A spin-5 Bose gas with collision energies 0, 2, 6, 1, 2, 8: bounds for all particle numbers

N bosons of spin f = 5 share one spatial mode, so each has 11 states. With n_F the number of pairs of total spin F = 0, 2, 4, 6, 8, 10,
H = 2 n₂ + 6 n₄ + n₆ + 2 n₈ + 8 n₁₀.
Bound the ground-state energy E_N for every N, and the energy per pair e = lim 2E_N/N².

Bounds are rounded outwards (lower ones down, upper ones up), and the certificate's constant and x_F terms down. Gaps and percentages come from the printed numbers, and pair fractions are rounded to sum to 1.

The energy per pair is linear in the fractions x_F of pairs with each F, and any condensate bounds it from above. In one Zeeman state the x_F are squared Clebsch–Gordan coefficients, and the energies are about 8 for |5⟩, 5.158 for |4⟩, 4.178 for |3⟩, 5.028 for |2⟩, 4.510 for |1⟩ and 4.241 for |0⟩. The lowest has x = (0, 0, 0, 28/85, 24/95, 135/323). Among all superpositions of two Zeeman states, the following have the two lowest interior minima. The state √p |4⟩ + √(1 − p) |−3⟩ has at most (98/19) p² + (6748/1615) (1 − p)² + 3.1585 p(1 − p), which is at most 3.085 at p = 0.421. The state √p |3⟩ + √(1 − p) |−3⟩ has at most (6748/1615) p² + (6748/1615) (1 − p)² + 5.2500 p(1 − p), which is at most 3.402 at p = 1/2. Varying all 11 amplitudes gives e ≤ 3.038, with x ≈ (0.002, 0.171, 0.003, 0.293, 0.311, 0.220).

For k = 1, …, 10, the rank-k multipole's square, N + 2 Σ R_k(F) n_F with the 6j symbol R_k(F) = 11{5 5 F; 5 5 k}, isn't negative. So G_k = Σ R_k(F) x_F ≥ −1/(N − 1), which tends to 0. Minimizing over the x_F under such conditions bounds e from below. Start from e ≥ 0 at x₀ = 1, and each time impose the violated one that gains most. Only the closest runners-up are named, and bounds come from the unrounded minima.
1. G₁ = (−30 x₀ − 27 x₂ − 20 x₄ − 9 x₆ + 6 x₈ + 25 x₁₀)/30 is −1 there. Imposing G₁ ≥ 0 gives e ≥ 1.600, at x₆ = 2/5 and x₈ = 3/5. In its place, G₅ (which was −1.0) would give 1.405, G₉ (which was −1.0) would give 0.888 and G₇ (which was −1.0) would give 0.731.
2. G₂ = (390 x₀ + 277 x₂ + 60 x₄ − 149 x₆ − 174 x₈ + 225 x₁₀)/390 is −0.421 there. Imposing G₂ ≥ 0 gives e ≥ 2.234, at x₀ = 5/22, x₈ = 25/38 and x₁₀ = 24/209. In its place, G₃ (which was −0.051) would give 1.753.
3. G₉ = (−16796 x₀ + 1938 x₂ + 7752 x₄ + 2109 x₆ + 134 x₈ + x₁₀)/16796 is −0.222 there. Imposing G₉ ≥ 0 gives e ≥ 2.755, at x₀ ≈ 0.031, x₂ ≈ 0.227, x₈ ≈ 0.606 and x₁₀ ≈ 0.136. In its place, G₃ (which was −0.41) would give 2.735.
4. G₃ = (−2730 x₀ − 1232 x₂ + 805 x₄ + 1036 x₆ − 924 x₈ + 900 x₁₀)/2730 is −0.29 there. Imposing G₃ ≥ 0 gives e ≥ 2.902, at x₀ ≈ 0.055, x₂ ≈ 0.100, x₆ ≈ 0.330, x₈ ≈ 0.291 and x₁₀ ≈ 0.224. In its place, G₈ (which was −0.041) would give 2.789.
5. G₅ = (−156 x₀ + 22 x₂ + 40 x₄ − 59 x₆ + 66 x₈ + 9 x₁₀)/156 is −0.030 there. Imposing G₅ ≥ 0 gives e ≥ 2.944, at x₀ ≈ 0.036, x₂ ≈ 0.126, x₆ ≈ 0.318, x₈ ≈ 0.298 and x₁₀ ≈ 0.222.
All 10 now hold. As Σ x_F = 1,
2 x₂ + 6 x₄ + x₆ + 2 x₈ + 8 x₁₀ ≥ 2.944 + 2.918 G₁ + 3.308 G₂ + 1.921 G₃ + 1.413 G₅ + 3.5636 x₄,
so for every N, 2.944 N(N − 1) − 9.56 N ≤ 2E_N ≤ 3.038 N(N − 1). This certificate is rounded.

Unrounded, the best condensate has, for k ≤ 8, G₁ ≈ 0, G₂ ≈ 0.00075, G₃ ≈ 0, G₄ ≈ 0.15, G₅ ≈ 0.056, G₆ ≈ 0.021, G₇ ≈ 0.24, G₈ ≈ 0.043. With its energy rounded up to 3.038, the excess of 0.094 over 2.944 comes from the certificate's terms (multiplier times value in the unrounded state), led by 1.413·0.0563 for G₅ (85%), 3.5636·0.00309 for x₄ (12%) and 3.308·0.000754 for G₂ (3%).

Any q of the bosons have at least the q-particle ground energy, so that energy per pair also bounds e. It can be taken for the plain H, or after subtracting the best multiples of the G_k.
q | levels | e ≥, plain | e ≥, with G_k | gap | time
2 | 6 | 0.000 | 2.944 | 7.9% | <1 ms
3 | 18 | 1.402 | 2.975 | 5.3% | 0.2 s
4 | 55 | 1.530 | 2.975 | 5.3% | 0.3 s
6 | 338 | 1.939 | 3.001 | 3.1% | 2 s
Gaps are shares of 93/22 − 3.038, the gain over the mean pair energy. So 3.001 ≤ e ≤ 3.038, with the lower bound from the row q = 6, whose own certificate isn't printed. With the energy capped at that upper bound, the linear program proves that the optimal condensate has x₀ ≤ 0.048 and a spin per boson, √(30 G₁), of at most 0.98.

At finite N, the bounds on E_N are:
N | ≥ (same certificate) | ≥ (linear program at this N) | ≤ (diagonalization) | ≤ (condensate)
5 | 5.5 | 11.4 | 19.3 | 30.4
6 | 15.4 | 18.9 | 29.1 | 45.6
8 | 44.1 | 45.2 | 67.0 | 85.1
9 | 62.9 | 63.1 | 88.9 | 109.4
12 | 136.9 | 136.9 | 171.7 | 200.6